Lattice gas on the ruby lattice, with V₁, V₂, V₃ and V₅

The infinite ruby lattice has sites (−1,−1), (2,−1), (1,1), (3,1), (−1,2), (1,3), repeated with periods (5,0) and (0,5), with metric R² = x² + xy + y². Each site has an occupation n = 0 or 1, and H = Σ V nᵢnⱼ, counting each pair once, with couplings labelled by symmetry class.

class | R² | example | pairs per site
1 | 3 | (2,−1) to (1,1) | 1
2 | 4 | (1,1) to (3,1) | 1
3 | 7 | (4,−1) to (1,1) | 1
5 | 12 | (−1,−1) to (1,1) | 1/2

Bound the least energy per site E₀ at each density θ from 0 to 1/2, for (V₁, V₂, V₃, V₅) = (6, 5, 2, −1), (3, 1, 1, −1), (6, 3, 4, −5) and (12, −5, −8, 8).

With spatial averages θ = ⟨n⟩ and P = ⟨nᵢnⱼ⟩, the energy per site is E = V₁P₁ + V₂P₂ + V₃P₃ + (1/2)V₅P₅. An inequality that holds in every state of a small cluster can be averaged over all the cluster's symmetry images. That makes it a linear constraint on these moments in any configuration, periodic or not. Below, a, b, c, … are the values on a cluster's sites, in order, and brackets give the classes of their pairs. Coexisting domains of two structures attain the chord between their points (θ, E). Kanamori's method proves a chord to be E₀ by writing E minus the chord as a sum of nonnegative terms.

For (6, 5, 2, −1), E = 6P₁ + 5P₂ + 2P₃ − (1/2)P₅. A search of periodic cells suggests these structures, with moments (θ, P₁, P₂, P₃, P₅):
I: the empty lattice; (0, 0, 0, 0, 0); E = 0
II: particles only at (4,−3), (−1,−1), (1,1), (6,3), (2,4), (−2,6), with periods (10,0), (0,10) (24-site cell); (1/4, 0, 0, 0, 1/4); E = −1/8
III: particles only at (−1,−1), (1,1), (2,4), (3,6), with periods (5,0), (−5,10) (12-site cell); (1/3, 0, 0, 1/6, 1/3); E = 1/6
IV: particles only where y ≡ 1, 4, 7, 8 mod 10 (12-site cell); (1/2, 0, 1/6, 1/3, 0); E = 3/2

On the pair a (−1,−1), b (1,1) [in class 5], L₁ = ⟨a(1−b)⟩ = θ − P₅ ≥ 0.
Chord I–II is exact, as E + (1/2)θ = (1/2)L₁ + 6P₁ + 5P₂ + 2P₃ ≥ 0.
On the rectangle a (2,−1), b (4,−1), c (1,1), d (3,1) [ac, bd in class 1; ab, cd in 2; ad, bc in 3], the integer N = a+b+c+d has ⟨N⟩ = 4θ and ⟨N²⟩ = 4θ + 4P₁ + 4P₂ + 4P₃, so (N−1)(N−2) ≥ 0 gives L₂ = 1 − 4θ + 2P₁ + 2P₂ + 2P₃ ≥ 0.
Chord II–III is exact, as E − ((7/2)θ − 1) = (1/2)L₁ + L₂ + 4P₁ + 3P₂ ≥ 0.
On (1,1), (3,1), (1,3) [all pairs in class 2], (a+b+c−1)(a+b+c−2) ≥ 0 gives L₃ = 1 − 3θ + 3P₂ ≥ 0.
On a (2,−1), b (−2,1), c (−1,2), d (1,1) [bc, cd, da in 1; ab in 5], one of a = b, b ≠ c, c ≠ d, d ≠ a must fail. Their failure rates obey (2θ − 2P₅) + 3(1 − 2θ + 2P₁) ≥ 1, or L₄ = 1 − 2θ + 3P₁ − P₅ ≥ 0.
Chord III–IV is exact, as E − (8θ − 5/2) = L₂ + L₃ + (1/2)L₄ + (5/2)P₁ ≥ 0.

So at chemical potential μ the ground state has θ = 1/4 for −1/2 < μ < 7/2 and θ = 1/3 for 7/2 < μ < 8. A linear program at fixed θ also bounds E₀, starting from the range that the one-site moment leaves each term alone (Fréchet's inequalities). The table gives its bound at the θ of II, III and IV as larger clusters are admitted, and the worst gap there, relative to the 13/8 by which IV beats a random arrangement with the same θ, which has E = 25/8.

θ | 1/4 | 1/3 | 1/2 | gap
each term alone (Fréchet) | −1/8 | −1/6 | −1/4 | 108%
plus L on ≤ 3 sites | −1/8 | −1/6 | 7/12 | 56%
plus L on ≤ 4 sites | −1/8 | 1/6 | 3/2 | 0

For (3, 1, 1, −1), E = 3P₁ + P₂ + P₃ − (1/2)P₅. The candidates are:
I: θ = 0, E = 0
II: θ = 1/4, E = −1/8
III: θ = 1/3, E = 0
V: particles only where x ≡ 2, 4 mod 5 (6-site cell); (1/2, 0, 1/2, 0, 0); E = 1/2

Chord I–II is exact, as E + (1/2)θ = (1/2)L₁ + 3P₁ + P₂ + P₃ ≥ 0.
Chord II–III is exact, as E − ((3/2)θ − 1/2) = (1/2)L₁ + (1/2)L₂ + 2P₁ ≥ 0.
Chord III–V is exact, as E − (3θ − 1) = (1/2)L₂ + (1/2)L₄ + (1/2)P₁ ≥ 0.
So θ = 1/4 for −1/2 < μ < 3/2 and θ = 1/3 for 3/2 < μ < 3. At θ = 1/2 the linear program's bound, with Fréchet's inequalities always kept, drops from 1/2 to 1/6 without L₂ and 1/4 without L₄. No other single L matters there.

For (6, 3, 4, −5), E = 6P₁ + 3P₂ + 4P₃ − (5/2)P₅. The candidates are:
I: θ = 0, E = 0
II: θ = 1/4, E = −5/8
VI: particles only at (4,−3), (−1,−1), (1,1), (3,1), (1,3), (−3,4), with periods (5,5), (−5,10) (18-site cell); (1/3, 0, 1/6, 0, 1/3); E = −1/3
VII: particles only at (−1,−3), (4,−3), (−3,−1), (−1,−1), (1,1), (3,1), (1,3), (6,3), (−3,4), (3,6), with periods (10,0), (0,10) (24-site cell); (5/12, 1/12, 1/4, 0, 5/12); E = 5/24
VIII: particles only where 4x + y ≡ 0, 3, 7 mod 10 (12-site cell); (1/2, 1/6, 1/6, 1/6, 1/2); E = 11/12

Chord I–II is exact, as E + (5/2)θ = (5/2)L₁ + 6P₁ + 3P₂ + 4P₃ ≥ 0.
Chord II–VI is exact, as E − ((7/2)θ − 3/2) = (5/2)L₁ + (3/2)L₂ + 3P₁ + P₃ ≥ 0.
Chord VI–VII is exact, as E − ((13/2)θ − 5/2) = (3/2)L₁ + (3/2)L₂ + L₄ + P₃ ≥ 0.
On a (2,−1), b (4,−1), c (−2,1), d (1,1), e (3,1), f (−1,2), g (1,3), k (−1,4), add these lines, whose means follow the arrows:
  −(a + b + e) − 2(f + k) − 3d → −10θ
  2ad + be + cf + df + gk → 6P₁
  ab + de + fk − eg → 2P₂
  ae + bd + dk + fg → 4P₃
  −2ac → −2P₅
  ck − bg → 0, in a further class 6, with R² = 13
Over 2⁸ states the least sum is −4, so L₅ = 2 − 5θ + 3P₁ + P₂ + 2P₃ − P₅ ≥ 0.
Chord VII–VIII is exact, as E − ((17/2)θ − 10/3) = (7/6)L₁ + L₂ + (1/3)L₄ + L₅ ≥ 0.
So θ = 1/4 for −5/2 < μ < 7/2, θ = 1/3 for 7/2 < μ < 13/2 and θ = 5/12 for 13/2 < μ < 17/2. At θ = 1/2 the linear program's bound drops from 11/12 to 3/4 without L₅. No other single L matters there.

For (12, −5, −8, 8), E = 12P₁ − 5P₂ − 8P₃ + 4P₅. The candidates are:
I: θ = 0, E = 0
IX: particles only where y ≡ 2, 3 mod 10 (12-site cell); (1/6, 0, 0, 1/6, 0); E = −4/3
X: particles only at (−3,−1), (4,−1), (−2,1), (1,1), (−6,2), (4,2), (−4,3), (6,3), (−1,4), (2,4), (−4,6), (3,6), with periods (10,−10), (5,10) (36-site cell); (1/3, 0, 1/18, 5/18, 0); E = −5/2
IV: θ = 1/2, E = −7/2

On (2,−1), (1,1), (3,1) [ab in 1; bc in 2; ac in 3], (a+b−c)(a+b−c−1) ≥ 0 gives L₆ = θ + P₁ − P₂ − P₃ ≥ 0.
Chord I–IX is exact, as E + 8θ = 8L₆ + 4P₁ + 3P₂ + 4P₅ ≥ 0.
On a (1,−2), b (−1,−1), c (2,−1), d (−2,1), e (1,1), f (3,1), g (−1,2), k (1,3), add:
  5(c + g) − (a + b + d + e) → 6θ
  ab + ac + bd + ce + dg + eg → 6P₁
  6fk → 6P₂
  −6(cf + gk) → −12P₃
  ag + be + cd → 3P₅
  ad + ae + bc + bg + de − 5cg → 0, in a further class 4, with R² = 9
Over 2⁸ states the least sum is −1, so L₇ = 1 + 6θ + 6P₁ + 6P₂ − 12P₃ + 3P₅ ≥ 0.
Chord IX–X is exact, as E − (−7θ − 1/6) = 6L₆ + (1/6)L₇ + 5P₁ + (7/2)P₅ ≥ 0.
On a (1,−2), b (2,−1), c (−2,1), d (1,1), e (3,1), f (−1,2), g (1,3), add:
  2(b + f) − (a + c) − 2d → 0
  2(bd + df) + ab + cf → 6P₁
  4eg → 4P₂
  −4(be + fg) → −8P₃
  af + bc → 2P₅
  ad + cd − 2bf → 0, in class 4
Over 2⁷ states the least sum is −2, so L₈ = 1 + 3P₁ + 2P₂ − 4P₃ + P₅ ≥ 0.
Chord X–IV is exact, as E − (−6θ − 1/2) = 6L₆ + (1/2)L₈ + (9/2)P₁ + (7/2)P₅ ≥ 0.
So θ = 1/6 for −8 < μ < −7 and θ = 1/3 for −7 < μ < −6. At θ = 1/2 the linear program's bound drops from −7/2 to −13/2 without L₆. No other single L matters there.

The searches whose results were kept took 0.3 s, with candidate clusters and inequalities already listed.